Choosing moments to bound the energy of a seven-site cluster with 11 bonds in the attractive Hubbard model

The seven sites have one orbital each, and the 11 bonds are 1–2–3–4–5–6, 1–4, 2–5, 2–6, 3–6, 4–6 and 5–7. The Hamiltonian is H = −t Σ hᵢⱼ + U Σ nᵢ↑nᵢ↓, where hᵢⱼ = Σσ (c†ᵢσ cⱼσ + h.c.) hops along a bond. Here t = 1 and U = −6, so energies are in units of t.

E₀ is the lowest energy of this finite lattice model with six electrons. Which of 12 families of constraints raise a lower bound on it most cheaply?

Bounds are rounded outwards (lower ones down, upper ones up), and in the table of candidates, shares between 1.5% and 2% are rounded down. Unless stated otherwise, gaps and percentages come from the printed numbers.

The one-electron levels are −3.508, −0.793, −0.316, 0, 0.610, 1.472 and 2.535, so six free electrons close a shell below a gap of 0.316, at a total of −9.23. With the interaction, the best determinant found gives E₀ ≤ −21.115, and a Lanczos vector of spin 0 over 1225 determinants gives E₀ ≤ −21.883. Their difference, 0.768, serves as the correlation energy.

A ground state makes the matrix ⟨A†B⟩ positive semidefinite for A, B in any list of operators, and has ⟨A†(Σnᵢ − 6)⟩ = 0, so the least ⟨H⟩ under these conditions is a lower bound. The first list has 1, cᵢσ, nᵢ, nᵢ↑nᵢ↓, cᵢ↑cᵢ↓, the spins Sᵢ and their adjoints. Averaging over spin rotations and the symmetry (2↔4) leaves 123 unknown moments, and the bound is −27.234, which up to rounding is the free value plus U for three pairs. No state has the optimal moments found. They make site 5 empty, single and double with probabilities p₀ = 0.524, p₁ = 0.000 and p₂ = 0.476, for which Cauchy–Schwarz limits √(⟨h₂₅⟩² + ⟨h₄₅⟩² + ⟨h₅₆⟩² + ⟨h₅₇⟩²) to √(8p₁)(√p₀ + √p₂) = 0.00, yet they have √(0.487² + 0.487² + 0.684² + 1.737²) = 1.99.

At site 3 the equations of motion are
  [c₃↑, H] = −c₂↑ − c₄↑ − c₆↑ − 6n₃↓c₃↑,
  [n₃↓c₃↑, H] = −6n₃↓c₃↑ − (n₃↓c₂↑ − S⁻₃c₂↓ + c†₂↓c₃↑c₃↓) − (n₃↓c₄↑ − S⁻₃c₄↓ + c†₄↓c₃↑c₃↓) − (n₃↓c₆↑ − S⁻₃c₆↓ + c†₆↓c₃↑c₃↓).
They suggest some of these 12 candidates, each taken together with adjoints, spin-rotated images and i ↔ j:
- Hubbard operators: nᵢ↓cᵢ↑ on the 7 sites
- bond hops: c†ᵢσ cⱼσ′ on the 11 bonds
- bond pairs: cᵢσ cⱼσ′ on the 11 bonds
- spin-dressed electrons: Sᶻᵢcⱼ↑ + S⁻ᵢcⱼ↓ on the 11 bonds
- charge-dressed electrons: nᵢcⱼ↑ on the 11 bonds
- pair-dressed holes: c†ⱼ↓cᵢ↑cᵢ↓ on the 11 bonds
- spin-3/2 operators: S⁺ᵢcⱼ↓ on the 11 bonds
- distant charge dressings: nᵢcₖ↑ on the 8 pairs i, k two bonds apart
- distant pairs: cᵢσ cₖσ′ on the 8 pairs i, k two bonds apart
- two-site density matrices: ρ ⪰ 0 on the 11 bonds
- three-site density matrices: ρ ⪰ 0 on the 20 connected triples
- stationarity conditions: ⟨[H, A†B]⟩ = 0, true of any eigenstate, for A and B of the form cᵢ↑ or nᵢ↓cᵢ↑

Each round tries every candidate left. The table gives the share of the remaining gap that it closes, and in brackets the moments that it adds. Of those that close at least 2% and a third of the round's largest share, the best per added moment is kept. A row ends when its family is kept. We stop after six rounds. Figures for sets whose bounds aren't printed use unrounded values.

candidate | round 1 | round 2 | round 3 | round 4 | round 5 | round 6
Hubbard operators | 85% (47) | 74% (26)
bond hops | 69% (197) | 52% (183) | 1% (183) | 6% (142) | 0.2% (125) | 1% (96)
bond pairs | 0% (108) | 13% (94) | 0% (94) | 0% (77) | 0.1% (53) | 0% (53)
spin-dressed electrons | 55% (192) | 22% (171) | 10% (223) | 17% (326) | 23% (416) | 21% (496)
charge-dressed electrons | 0% (186) | 13% (165) | 28% (217)
pair-dressed holes | 0% (172) | 17% (158) | 13% (222) | 77% (326)
spin-3/2 operators | 0% (169) | 13% (155) | <0.1% (155) | <0.1% (138) | <0.1% (138) | 0% (138)
distant charge dressings | 0% (141) | 6% (141) | 16% (167) | 30% (186) | 25% (266)
distant pairs | 0% (82) | 0.5% (82) | 0% (69) | 0% (69) | 0% (47) | 0% (38)
two-site density matrices | 43% (21)
three-site density matrices | 72% (821) | 50% (800) | 48% (780) | 51% (649) | 32% (513) | 23% (495)
stationarity conditions | 0% (61) | 5% (54) | 0.3% (45) | 1% (45) | 3% (45) | 1.7% (45)

round | added | moments | largest block | seconds for the kept set | E₀ ≥ | gap/correlation energy
1 | two-site density matrices | 144 | 12 | 0.09 | −24.913 | 395%
2 | Hubbard operators | 170 | 12 | 0.1 | −22.675 | 103%
3 | charge-dressed electrons | 387 | 26 | 0.2 | −22.455 | 74%
4 | pair-dressed holes | 713 | 40 | 0.3 | −22.016 | 17%
5 | distant charge dressings | 979 | 50 | 0.7 | −21.983 | 13%
6 | three-site density matrices | 1474 | 50 | 2.1 | −21.960 | 10%

The pair-dressed holes work together with the two-site density matrices: they raise the bound by under 0.001 in round 1, but by 0.530 in round 2. Once the two-site density matrices are in, the gain from spin-dressed electrons falls from 2.954 to 0.673. Leaving one family out of the final set multiplies its gap by 1.00 (two-site density matrices), 3.7 (Hubbard operators), 2.7 (charge-dressed electrons), 3.0 (pair-dressed holes), 1.19 (distant charge dressings) and 1.30 (three-site density matrices).

Here are some uncertified moments of the optima found, beside the symmetry-averaged trial state's. Some spin correlations are left out.

moment | round 1 | round 2 | round 6 | trial state
⟨n₁⟩ | 1.446 | 1.065 | 1.349 | 1.410
⟨n₂⟩ | 0.490 | 0.802 | 0.630 | 0.585
⟨n₃⟩ | 0.831 | 0.781 | 0.790 | 0.794
⟨n₅⟩ | 1.006 | 0.915 | 0.916 | 0.912
⟨n₆⟩ | 0.760 | 0.658 | 0.617 | 0.640
⟨n₁↑n₁↓⟩ | 0.691 | 0.493 | 0.635 | 0.665
⟨n₂↑n₂↓⟩ | 0.213 | 0.336 | 0.243 | 0.222
⟨n₃↑n₃↓⟩ | 0.376 | 0.332 | 0.325 | 0.325
⟨n₅↑n₅↓⟩ | 0.443 | 0.379 | 0.375 | 0.374
⟨n₆↑n₆↓⟩ | 0.325 | 0.248 | 0.221 | 0.230
⟨h₁₂⟩ | 0.895 | 0.657 | 0.583 | 0.578
⟨h₂₃⟩ | 0.654 | 0.600 | 0.561 | 0.551
⟨h₂₅⟩ | 0.669 | 0.543 | 0.459 | 0.439
⟨h₂₆⟩ | 0.554 | 0.627 | 0.591 | 0.589
⟨h₃₆⟩ | 0.882 | 0.763 | 0.810 | 0.832
⟨S₁·S₂⟩ | – | – | −0.026 | −0.025
⟨S₂·S₃⟩ | – | – | −0.028 | −0.025
⟨S₂·S₅⟩ | – | – | −0.022 | −0.018
⟨S₂·S₆⟩ | – | – | −0.028 | −0.028

The mean occupations per one-electron orbital, each rounded on its own, are:

level | round 1 | round 2 | round 6 | trial state
−3.508 | 1.972 | 1.892 | 1.778 | 1.766
−0.793 | 1.915 | 1.406 | 1.490 | 1.479
−0.316 | 1.805 | 1.111 | 1.309 | 1.367
0.000 | 0.046 | 0.768 | 0.532 | 0.471
0.610 | 0.215 | 0.504 | 0.477 | 0.484
1.472 | 0.030 | 0.215 | 0.235 | 0.248
2.535 | 0.017 | 0.106 | 0.179 | 0.185

With the multipliers checked in interval arithmetic, the families kept give −21.960 ≤ E₀ ≤ −21.883. For other values of U, here is the bracket with the first list and Hubbard operators, and the share of it that one more family closes.

U | −8 | −2 | 1 | 2 | 4 | 8 | 16
E₀ ≤ | −27.113 | −12.737 | −7.946 | −7.169 | −6.085 | −4.919 | −4.030
E₀ ≥ | −27.951 | −13.048 | −8.245 | −7.706 | −7.010 | −6.225 | −5.466
bond hops | 0.1% | 0% | 0.2% | 1% | 3% | 3% | 1%
bond pairs | 0% | 0% | 0% | 0% | 0% | 0% | 0%
spin-dressed electrons | 10% | 18% | 68% | 70% | 68% | 64% | 62%
charge-dressed electrons | 30% | 34% | 16% | 14% | 17% | 21% | 26%
pair-dressed holes | 13% | 12% | 5% | 4% | 4% | 3% | 3%
spin-3/2 operators | 0% | 0% | 0% | 0% | 0% | 0% | 0%
distant charge dressings | 12% | 30% | 22% | 20% | 19% | 18% | 21%
distant pairs | 0% | 0% | 0% | 0% | 0% | 0% | 0%
two-site density matrices | 1% | 0% | 2% | 4% | 9% | 17% | 26%
three-site density matrices | 51% | 46% | 52% | 52% | 57% | 65% | 74%
stationarity conditions | 1% | 0.3% | 1% | 1% | 1% | 0.4% | 0.4%